Temple and Schur bounds for Fe₄ as a three-armed star

All 4 sites are Fe³⁺ (s = 5/2). H = Σ J Sᵢ·Sⱼ over 3 bonds (model values, cm⁻¹):
J = 60 on 1–3, 1–4
J = 40 on 1–2
Bound E(S), the lowest energy of total spin S, and find the ground state's spin.

Bounds are rounded outwards (lower ones down, upper ones up), and the squared elements w and the terms of Schur's sum are rounded up. Errors and differences come from the printed numbers.

With S(…) summing spins, H is H₀ = 60 S₁·S(2,3,4) plus V = −20 S₁·S₂. If S(2,4) and S(2,3,4) have spins a and b, H₀ has Kambe's levels ε = −30 b(b+1) + 30 S(S+1) − 262.5. Also −20 S₁·S₂ ≥ −20×(5/2)×(5/2) = −125.

By Weyl, a sector's nth level is at least its nth ε − 125; ρ is this bound for n = 2. Its first Kambe state has ⟨H⟩ = η ≥ E, where each bond of V adds J × projection factors × the dot product of the groups it joins. V's squared elements w to other states follow from 6j symbols, and only nonzero ones are listed. Temple gives E ≥ η − Σw/(ρ − η) if η < ρ. The Schur complement gives E ≥ L if L < ρ and Σ w/(ε − 125 − L) ≤ η − L.

S = 5, 21 multiplets: (a, b) = (5, 15/2) at ε = −1275, (4, 13/2) at −825, (5, 13/2) at −825, (3, 11/2) at −435, …
  η = −1275 − 20×(1/3)×(−85/4) = −3400/3, between −1133.334 and −1133.333, and ρ = −950.
  To (4, 13/2) at −825: w = 20²×50/21 < 952.4
  To (5, 13/2) at −825: w = 20²×50/63 < 317.5
  Temple: E ≥ −1133.334 − 1269.9/183.333 ≥ −1140.27.
  Schur: L = −1140.02 works, as 952.4/190.02 + 317.5/190.02 ≤ 5.013 + 1.671 = 6.684 ≤ 6.686.

S = 4, 24 multiplets: (a, b) = (4, 13/2) at ε = −1125, (5, 13/2) at −1125, (3, 11/2) at −735, (4, 11/2) at −735, …
  η = −1125 − 20×(4/13)×(−75/4) = −13125/13, between −1009.616 and −1009.615. The lowest ε is degenerate, so Weyl's E ≥ −1250 stands.

S = 3, 24 multiplets: (a, b) = (3, 11/2) at ε = −975, (4, 11/2) at −975, (5, 11/2) at −975, (2, 9/2) at −645, …
  η = −975 − 20×(3/11)×(−65/4) = −9750/11, between −886.364 and −886.363. The lowest ε is degenerate, so Weyl's E ≥ −1100 stands.

S = 6, 15 multiplets: (a, b) = (5, 15/2) at ε = −915, (4, 13/2) at −465, (5, 13/2) at −465, (3, 11/2) at −75, …
  η = −915 − 20×(1/3)×(−61/4) = −2440/3, between −813.334 and −813.333, and ρ = −590.
  To (4, 13/2) at −465: w = 20²×187/42 < 1781
  To (5, 13/2) at −465: w = 20²×187/126 < 593.7
  Temple: E ≥ −813.334 − 2374.7/223.333 ≥ −823.97.
  Schur: L = −823.51 works, as 1781/233.51 + 593.7/233.51 ≤ 7.628 + 2.543 = 10.171 ≤ 10.176.

Diagonalization certifies −1136.6443 ≤ E(5) ≤ −1136.6442. Errors from that upper end, relative to η − E ≈ −1133.333 + 1136.6442 = 3.3112, with Schur and Ritz keeping the lowest Kambe states exactly:
  Weyl: ≥ −1400 (7953%)
  Temple: ≥ −1140.27 (110%)
  1 state: ≥ −1140.02 (102%), ≤ −1133.333 (100%)
  3 states: ≥ −1136.657 (0.39%), ≤ −1136.596 (1.5%)
  6 states: ≥ −1136.6443 (<0.01%), ≤ −1136.6437 (0.015%)

For other spins Weyl gives E(2) ≥ −950 from (2, 9/2), E(1) ≥ −800 from (1, 7/2), E(0) ≥ −650 from (0, 5/2), and no less for the rest. That leaves S = 4 and 5 open. With every sector diagonalized, E(5) ≤ −1136.6442 and any other spin has E ≥ −1025.644, so 5 is lowest, by at least 111.0002 cm⁻¹.